Raising a 2-RDM bound without knowing the answer: one C–N σ and one π bond and one unpaired electron of the radical cation of formyl cyanide with its C3–N bond stretched to 1.30 Å

C₂HNO⁺, the radical cation of formyl cyanide (SMILES O=CC#N, with its heavy atoms numbered from the left), with its C3–N bond stretched from 1.13 to 1.30 Å. We keep 5 electrons in 5 localized ROHF/6-31G* orbitals of the doublet, and freeze the other 22. Filled in the mean field: 1 = σ(C3–N), 2 = π(C3–N). Half filled: 3 = p(O). Empty: 4 = π*(C3–N), 5 = σ*(C3–N).

H = Σ h_pq E_pq + ½ Σ (pq|rs)(E_pq E_rs − δ_qr E_ps), where E_pq = a_p†a_q + b_p†b_q, and a and b annihilate up and down electrons. Our bounds are for this finite model, defined by these rounded integrals, with h_pq = h_qp, (pq|rs) = (qp|rs) = (rs|pq) and all others zero. Repulsion integrals under 4 were replaced by their mean field. All energies are in millihartree.
h11 = −3389, h22 = −2488, h33 = −1765, h44 = −2194, h55 = −2036, h12 = 9, h13 = 49, h14 = 14, h15 = 90, h23 = 21, h24 = 65, h25 = −8, h35 = −47, h45 = −4
(11|11) = 806, (11|22) = 570, (11|33) = 197, (11|44) = 555, (11|55) = 733, (22|22) = 513, (22|33) = 191, (22|44) = 511, (22|55) = 557, (33|33) = 739, (33|44) = 209, (33|55) = 198, (44|44) = 541, (44|55) = 564, (55|55) = 723
(12|12) = 72, (14|14) = 29, (15|15) = 165, (24|24) = 161, (25|25) = 34, (45|45) = 46
(11|12) = −5, (11|13) = −33, (11|14) = −6, (11|15) = −38, (11|23) = −9, (11|24) = −27, (11|25) = 4, (11|35) = 16, (22|13) = −18, (22|15) = −37, (22|23) = −7, (22|24) = −47, (22|25) = 4, (22|35) = 12, (33|12) = −5, (33|13) = 21, (33|15) = 22, (33|23) = 5, (33|24) = 39, (33|34) = −7, (33|35) = −19, (33|45) = −6, (44|13) = −15, (44|15) = −9, (44|23) = −7, (44|24) = −9, (44|35) = 9, (55|12) = −4, (55|13) = −29, (55|14) = −6, (55|15) = −49, (55|23) = −9, (55|24) = −39, (55|35) = 16
(12|14) = 4, (12|15) = 5, (12|24) = 8, (12|34) = 5, (12|45) = 52, (13|15) = 9, (13|24) = 9, (14|25) = 30, (14|45) = 6, (15|24) = 124, (15|35) = −14, (15|45) = −6, (24|35) = −12, (34|45) = 5

We want a good lower bound on the energy E of the lowest doublet, and will compare with a trial state only at the end. The variational 2-RDM (two-electron reduced density matrix) lower bound, or bootstrap, is a semidefinite program. Its unknowns are the one- and two-body moments (expectation values), and it minimizes ⟨H⟩ under conditions that the true state meets. The moments that it finds, the minimizer, need not be those of any state. They can be taken real, and averaged over spin rotations. For an open shell, averaging over rotations makes the program smaller but the bound weaker. We start with the sum rules ⟨N⟩ = 5, ⟨E_pq N⟩ = 5⟨E_pq⟩ and ⟨S²⟩ = ¾, and with ⟨O†O⟩ ≥ 0 for every O that removes two electrons (the P condition), adds two (Q) or moves one (G). At each step we try further conditions, going on to larger ones, up to a limit, if none gains much. We shortlist them by their results, and from that list keep the cheapest that gains at least nine tenths as much as the best.

For orbital 1, say, α1 = a1†a1, β1 = b1†b1, α1′ = 1 − α1, n1 = E11, m1 = 2 − n1, q1 = n1 − 1, S1 is its spin, and z1, s1 and d1 project on zero, single and double occupation. Numbers are computed in floating point unless they are called proved. Proved bounds are rounded outwards. Unproved energies and gains can be off by 1 in their last digit, as we round them so that they add up. Working uses the printed numbers, an expectation value given without working uses the unrounded moments, and a 0 may be a small number rounded.

Step 1. P, Q and G give −9355.442. We show a few of the moments, rounded, in units of 10⁻⁴.
moment | meaning | minimizer
m2 | holes in π(C3–N) | 983
n4 | electrons in π*(C3–N) | 976
n5 | electrons in σ*(C3–N) | 180
m2n4 | holes in π(C3–N) times electrons in π*(C3–N) | 1822
m1n5 | holes in σ(C3–N) times electrons in σ*(C3–N) | 270
m2n5 | holes in π(C3–N) times electrons in σ*(C3–N) | 155
S3·S4 | spin correlation of p(O) and π*(C3–N) | 116
S3·S5 | spin correlation of p(O) and σ*(C3–N) | −110
S1·S3 | spin correlation of σ(C3–N) and p(O) | −92
E42² | a pair from π(C3–N) to π*(C3–N) | −3946
E51E42 | electrons from σ(C3–N) to σ*(C3–N) and from π(C3–N) to π*(C3–N) | −1726
E51² | a pair from σ(C3–N) to σ*(C3–N) | −1243

Erdahl's T1 condition is ⟨O†O + OO†⟩ ≥ 0 for any sum O of products of three annihilators. The three-body terms cancel. T2 is like T1, but for products of a creator followed by two annihilators. The negative eigenvalues of the whole T1 matrix, over spin orbitals, add up to −921 in those units, with most weight on products of the orbitals 135 (30%), 234 (30%), 125 (9%) and 134 (4%). Those of T2 add up to −3036, led by 4†34 (10%), 3†15 (9%), 3†24 (9%) and 5†35 (7%).

To find the numbered tests, we scan thousands of simple inequalities at the minimizer, and pick a few that it breaks, favouring short ones with a large estimated gain.

(1) W = 3 S1·S5 + 2 S4·S5 vanishes unless σ*(C3–N) has an unpaired electron. If only orbital 1 has one too, W ≥ −9/4, and if only 4 has, W ≥ −3/2. If both have, W is 5/4 in the quartet and −5/4 ± ½√7 in the doublets. So, rounding down, W ≥ −(21/8) s5.
⟨(21/8) s5 + 3 S1·S5 + 2 S4·S5⟩ = (21/8)(84) + 3(−48) + 2(−61) = −45.5, which is impossible.

(2) An odd number of electrons in σ(C3–N), p(O) and σ*(C3–N) leaves a net spin. With Y = m1 − q3 − n5 and T = S1 + S3 + S5, Y + 2Tz is odd, so its square is at least 1, and averaging over rotations gives 3Y² + 4T² ≥ 3.
⟨Y²⟩ = ⟨1 + m1 + n5 + 2 z1 − s3 + 2 d5 − 2 m1q3 − 2 m1n5 + 2 q3n5⟩ = 10000 + 179 + 180 + 2(44) − 9993 + 2(48) − 2(4) − 2(270) + 2(2) = 6
⟨T²⟩ = ⟨¾ s1 + ¾ s3 + ¾ s5 + 2 S1·S3 + 2 S1·S5 + 2 S3·S5⟩ = ¾(90) + ¾(9993) + ¾(84) + 2(−92) + 2(−48) + 2(−110) ≈ 7125
⟨3Y² + 4T² − 3⟩ = 3(6) + 4(7125) − 30000 = −1482, which is impossible.

T2′ extends T2 by letting each of its two squares add its own single annihilators, on any of the same orbitals, to O. Three sets in braces give the orbitals for each of O's three factors. We can ask that a few orbitals have a positive reduced density matrix, with only the electron numbers and spins that the other orbitals can complete. Its higher moments are new unknowns, shared with any other condition on those orbitals.
A condition's cost is its number of Lagrange multipliers: one for an equation or inequality, and r(r + 1)/2 for each spin block with r rows, which makes 1000 for P, Q and G. Its least eigenvalue is that of its matrix at the current minimizer, in the moments' units, with a row for each distinct product of operators. Its gain is the rise in the bound when we add it and solve again. A density matrix has a row for each allowed state. Higher moments are chosen to make the least eigenvalue as large as possible, even where kept conditions share them.
To search for good orbitals for a type of condition, we estimate the gains of many choices, solve with up to three of the most promising, and list the best. Other candidates may just take the orbitals of a numbered test. In all we solve with 9 conditions, and list 6.
condition | cost | least eigenvalue | gain
(2) alone | 1 | – | 0.082
(1) alone | 1 | – | 0.175
density matrix of {2,5} | 15 | −3.7 | 0.064
T1 on {1}{5}{1,2,3} | 18 | −62 | 0.222
T2′ on {4}†{3}{4} | 22 | −89 | 0.003
(1) for every choice of orbitals | 60 | – | 0.356
We keep (1) for every choice of orbitals, and the bound rises to −9355.086.

Step 2. The unit is now 10⁻⁵. From here on we mostly pick moments that have changed a lot, or that a test below depends on.
moment | meaning | last minimizer | minimizer
S1·S4 | spin correlation of σ(C3–N) and π*(C3–N) | 273 | 218
S1·S5 | spin correlation of σ(C3–N) and σ*(C3–N) | −485 | −479
S3·S4 | spin correlation of p(O) and π*(C3–N) | 1156 | 66
S3·S5 | spin correlation of p(O) and σ*(C3–N) | −1104 | −474
E42² | a pair from π(C3–N) to π*(C3–N) | −39457 | −39608

The negative eigenvalues of T1 add up to −7913, led by 234 (28%), 135 (24%), 125 (6%) and 235 (6%). Those of T2 add up to −28264, led by 3†24 (9%), 2†23 (8%), 4†34 (7%) and 3†15 (6%).

(3) The spin of σ*(C3–N) can't pair fully with σ(C3–N) and π*(C3–N) at once. They have spin j ≤ 1, and its product with a spin ½ is at least −(j + 1)/2. So S5·(S1 + S4) ≥ −s5.
⟨s5 + S1·S5 + S4·S5⟩ = 908 + (−479) + (−474) = −45, which is impossible.

(4) While σ(C3–N) holds one electron, the other orbitals have spin 0 or 1, to make ½ in all. Then S1·S = ½(S² + S1² − (S − S1)²) is ¾ or −¼. So S1·S ≥ −¼ s1.
⟨S1·S⟩ = ⟨¾ s1 + S1·S2 + S1·S3 + S1·S4 + S1·S5⟩ = ¾(912) + (−479) + (−479) + 218 + (−479) = −535
⟨¼ s1 + S1·S⟩ = ¼(912) + (−535) = −307, which is impossible.

(5) This tests the spins and occupations of σ(C3–N), π*(C3–N) and σ*(C3–N) with the T2 operators u = b5†a4a5 and v = b1†a1a4, writing (u,v) for ⟨u†v + vu†⟩.
(u,u) = ⟨α4α5β5′ + α4′α5′β5⟩ = ⟨½ n5 − d5 + ⅔ S4·S5⟩ = ½(1828) − 460 + ⅔(−474) = 138
(v,v) = ⟨α1β1′α4 + α1′β1α4′⟩ = ⟨½ m1 − z1 + ⅔ S1·S4⟩ = ½(1780) − 434 + ⅔(218) ≈ 601
(u,v) = ⟨a1†b5†b1a5⟩ = ⟨−⅔ S1·S5⟩ = −⅔(−479) ≈ 319
For O = 2u − v, (O,O) = 4(138) + 601 − 4(319) = −123, which is impossible.

We solve with 13 conditions, and list 9.
condition | cost | least eigenvalue | gain
(3) alone | 1 | – | 0.095
(4) alone | 1 | – | 0.017
(4) for every choice of orbitals | 5 | – | 0.042
T1 on {1}{5}{1,2,3} | 18 | −251 | 0.116
T1 on {1}{1,2}{2,4,5} | 39 | −112 | 0.365
T2 on {1,5}†{4}{1,5} | 46 | −25 | 0.117
T2 on {3,4,5}†{5}{1,2} | 99 | −264 | 0.232
density matrix of {1,4,5} | 103 | −7.2 | 0.409
density matrix of {1,2,5} | 103 | −5.4 | 0.432
We keep the density matrix of {1,2,5}, and the bound rises to −9354.654.

Step 3. The unit is now 10⁻⁴.
moment | meaning | last minimizer | minimizer
S2·S3 | spin correlation of π(C3–N) and p(O) | 86 | 55
S3·S4 | spin correlation of p(O) and π*(C3–N) | 7 | 30
E42² | a pair from π(C3–N) to π*(C3–N) | −3961 | −4014
E51² | a pair from σ(C3–N) to σ*(C3–N) | −1245 | −1265
E21E43 | electrons from σ(C3–N) to π(C3–N) and from p(O) to π*(C3–N) | −20 | −57

The negative eigenvalues of T1 add up to −689, led by 234 (26%), 135 (25%), 245 (6%) and 124 (6%). Those of T2 add up to −2335, led by 3†24 (9%), 4†34 (7%), 3†15 (7%) and 2†23 (6%).

(6) This tests the amplitude for moving two electrons from σ(C3–N) and p(O) to π(C3–N) and π*(C3–N) with the T2 operators u = a3†a2a4 and v = b4†b1a4.
(u,u) = ⟨α2α3′α4 + α2′α3α4′⟩ = ⟨¼ m2 + ¼ n4 + ¼ m2q3 − ¼ m2n4 − ¼ q3n4 − ⅓ S2·S3 + ⅓ S2·S4 − ⅓ S3·S4⟩ = ¼(956) + ¼(950) + ¼(1) − ¼(1808) − ¼(0) − ⅓(55) + ⅓(−49) − ⅓(30) ≈ −19.9, which is already impossible
(v,v) = ⟨β1α4β4′ + β1′α4′β4⟩ = ⟨½ n4 − d4 − ⅔ S1·S4⟩ = ½(950) − 430 − ⅔(23) ≈ 29.7
(u,v) = ⟨a2†b4†b1a3⟩ = ⟨⅙ E21E43 + ⅓ E41E23⟩ = ⅙(−57) + ⅓(−53) ≈ −27.2
For O = 2u + v, (O,O) = 4(−19.9) + 29.7 + 4(−27.2) ≈ −159, which is impossible.

Braces limit O to some orbitals. Doublet or quartet limits O to that spin.
We solve with 19 conditions, and list 10.
condition | cost | least eigenvalue | gain
(6) with any coefficients | 3 | −32 | 0.066
density matrix of {1,3} | 15 | −0.92 | 0.012
T2 on {3,4}†{4}{1,2} | 46 | −68 | 0.085
T2 on {1,3,5}†{2,4}{2,4} | 84 | −53 | 0.130
density matrix of {1,4,5} | 103 | −0.30 | 0.033
T1 on {1,2,4,5} | 220 | −17 | 0.477
T2′ on {1,2,3}†{1}{4,5} | 274 | −27 | 0.138
density matrices of {1,2,4}, {1,3,5} and {2,3,4} | 309 | −5.9 | 0.425
quartet T2 on {1,2,3,4,5}†{1,4,5}{2,4,5} | 465 | −46 | 0.787
T2′ on {1,3,5}†{2,3,4}{2,3,4} | 748 | −55 | 0.279
The last addition has cut the gain of the density matrix of {1,4,5} from 0.409 to 0.033. We keep quartet T2 on {1,2,3,4,5}†{1,4,5}{2,4,5}, and the bound rises to −9353.867.

Step 4.
moment | meaning | last minimizer | minimizer
S1·S3 | spin correlation of σ(C3–N) and p(O) | −43 | 14
S2·S3 | spin correlation of π(C3–N) and p(O) | 55 | −51
S3·S4 | spin correlation of p(O) and π*(C3–N) | 30 | 56
E51E24 | electrons from σ(C3–N) to σ*(C3–N) and from π*(C3–N) to π(C3–N) | 453 | 444
E51E42 | electrons from σ(C3–N) to σ*(C3–N) and from π(C3–N) to π*(C3–N) | −1681 | −1713

The negative eigenvalues of T1 add up to −155, led by 234 (48%), 125 (8%), 145 (6%) and 124 (6%). Those of T2 add up to −529, led by 4†34 (17%), 3†24 (14%), 2†23 (6%) and 4†24 (6%).

We solve with 15 conditions, and list 9.
condition | cost | least eigenvalue | gain
density matrices of {1,3,5} and {2,3,4} | 206 | −4.5 | 0.184
T1 on {1,2,4,5} | 220 | −1.4 | 0.044
T1 on {1,2}{2,5}{1,3,4,5} | 281 | −4.1 | 0.211
density matrix of {2,3,4,5} | 750 | −1.6 | 0.247
T2 on {2,4,5}†{1,5}{1,3,4,5} | 786 | −3.4 | 0.113
quartet T2 on {1,2,4,5}†{1,3,4,5}{2,3,4,5} | 820 | −10 | 0.223
all of T1 | 875 | −38 | 0.423
T2′ on {1,3,4,5}†{1,4,5}{2,4,5} | 2511 | −37 | 0.365
T2 on {1,2,3,4,5}†{1,4,5}{1,2,3,4} | 6085 | −41 | 0.596
We keep T2 on {1,2,3,4,5}†{1,4,5}{1,2,3,4}, and the bound rises to −9353.271.

We stop here, as the conditions have grown too costly.

How much is still missing? The bound has risen by 2.171, while the sum of T2's negative eigenvalues, in units of 10⁻⁴, has gone from −3036 to −30. But that sum can't see what T2 itself misses, so a small one doesn't mean a small gap. To know, we need an upper bound.
A configuration lists the number of electrons in each orbital. The upper bound comes from a trial state, here the lowest doublet eigenvector, at −9352.934. Its main configurations, with their weights rounded down, are 22100 94.6%, 20120 3.9%, 11111 0.92%, 02102 0.30%, 21110 0.07%, 00122 0.03%. So the gap was 2.508 and is now 0.337, with 87% of it closed.

These four additions cost 6713. Leaving out each addition in turn would lose 0.000, 0.000, 0.000 and 0.596. So quartet T2 on {1,2,3,4,5}†{1,4,5}{2,4,5}, for one, could now be dropped. For comparison, P, Q and G would leave 0.514 with all of T1 at a cost of 875, or 0.028 with all of T2′ at a cost of 10455.

For the member of the multiplet with Sz = S, which S₊ annihilates, instead of the average over rotations, P, Q and G alone would cost 2795 and leave an energy gap of 1.799.

For the conditions that we kept, the Lagrange multipliers write H as a constant plus terms with nonnegative expectation values (a sum-of-squares certificate, too long to print). Rounding them and the trial state, checking in exact arithmetic and rounding the result outwards proves −9353.271 ≤ E ≤ −9352.934.
Evaluating the certificate in the trial state shows where the remaining gap is, rounded so as to add up: 0.049 in P, 0.009 in Q, 0.174 in G and 0.105 in T2 on {1,2,3,4,5}†{1,4,5}{1,2,3,4}. The other conditions have under 0.001 each.